A sum of squares for the Ising model in a tilted field on an open chain of four sites

Each site has a spin ½ with Pauli matrices X, Y, Z, and a string is a product of these. Enclose the lowest eigenvalue E₀ of
  H = 2Z₁Z₂ + 2Z₂Z₃ + 2Z₃Z₄ − 3X₁ − 3X₂ − 3X₃ − 3X₄ − 2Z₁ − 2Z₂ − 2Z₃ − 2Z₄

Bounds are rounded outwards (lower ones down, upper ones up). Unless stated otherwise, percentages come from the rounded numbers as printed.

Giving each term its own lowest eigenvalue, E₀ ≥ −26. The aim is to write the energy as a constant plus squares A†A, whose means cannot be negative. H is unchanged by the site permutation (1 4)(2 3). Average the ground state over the group that this generates, and write ≃ between operators that then have equal means. Then H ≃ 4Z₁Z₂ + 2Z₂Z₃ − 6X₁ − 6X₂ − 4Z₁ − 4Z₂. In A†A, two strings with real coefficients leave a cross term only if they commute, and a relative factor i reverses that. Take
  A₁ = 4 + 2Z₃Z₄ − 3X₄ − 2Z₄ − iY₃Z₄
    A₁†A₁ = 34 + 16Z₃Z₄ − 24X₄ − 16Z₄ − 8Z₃ − 4X₃ + 6Y₃Y₄ ≃ 34 + 16Z₁Z₂ − 24X₁ − 16Z₁ − 8Z₂ − 4X₂ + 6Y₁Y₂
  A₂ = 3 + Z₂Z₃ − 3X₂ − Z₂ + iY₁Z₂
    A₂†A₂ = 21 + 6Z₂Z₃ − 18X₂ − 6Z₂ − 2Z₃ − 6Y₁Y₂ ≃ 21 + 6Z₂Z₃ − 18X₂ − 8Z₂ − 6Y₁Y₂
Let W = A₁†A₁ + A₂†A₂, and compare it with the energy term by term:
operator | coefficient in W | in 4H
Z₁Z₂ | 16 | 16
Z₂Z₃ | 6 | 8
X₁ | −24 | −24
X₂ | −4 − 18 = −22 | −24
Z₁ | −16 | −16
Z₂ | −8 − 8 = −16 | −16
Y₁Y₂ | 6 − 6 = 0 | 0
1 | 34 + 21 = 55 | 0
So 4H ≃ W − 55 + 2Z₂Z₃ − 2X₂. As ⟨W⟩ ≥ 0 and no string's mean exceeds 1 in size, E₀ ≥ (−55 − 2 − 2)/4 = −59/4 = −14.75.

For an upper bound, take these blocks side by side (unnormalized, with Z = 1 on ↑):
  4|↑↑↑⟩ + 4|↑↑↓⟩ + 5|↑↓↑⟩ + 3|↑↓↓⟩ + 3|↓↑↑⟩ + 3|↓↑↓⟩ + 2|↓↓↑⟩ + |↓↓↓⟩ on sites 1, 2 and 3, with ⟨X₁⟩ = 74/89, ⟨Z₁⟩ = 43/89, ⟨X₂⟩ = 82/89, ⟨Z₂⟩ = 11/89, ⟨X₃⟩ = 84/89, ⟨Z₃⟩ = 19/89, ⟨Z₁Z₂⟩ = −15/89, ⟨Z₂Z₃⟩ = −19/89
  3|↑⟩ + 2|↓⟩ on site 4, with ⟨X₄⟩ = 12/13, ⟨Z₄⟩ = 5/13
A term's mean is the product of its parts' means in the blocks. This gives ⟨H⟩ = 2·(−15/89) + 2·(−19/89) + 2·(19/89)·(5/13) − 3·(74/89) − 3·(82/89) − 3·(84/89) − 3·(12/13) − 2·(43/89) − 2·(11/89) − 2·(19/89) − 2·(5/13) ≤ −13.8686.

Hence −14.75 ≤ E₀ ≤ −13.8686, a gap of 6.4% of the trial energy's depth below the spectrum's mean (at 0). Numerically (uncertified) E₀ ≈ −14.1521, so the lower bound has 68% of the slack. Of the unrounded lower bound's slack in the ground state, in shares rounded to add up, the squares in turn hold 17%, 14%, and the leftover terms 69%.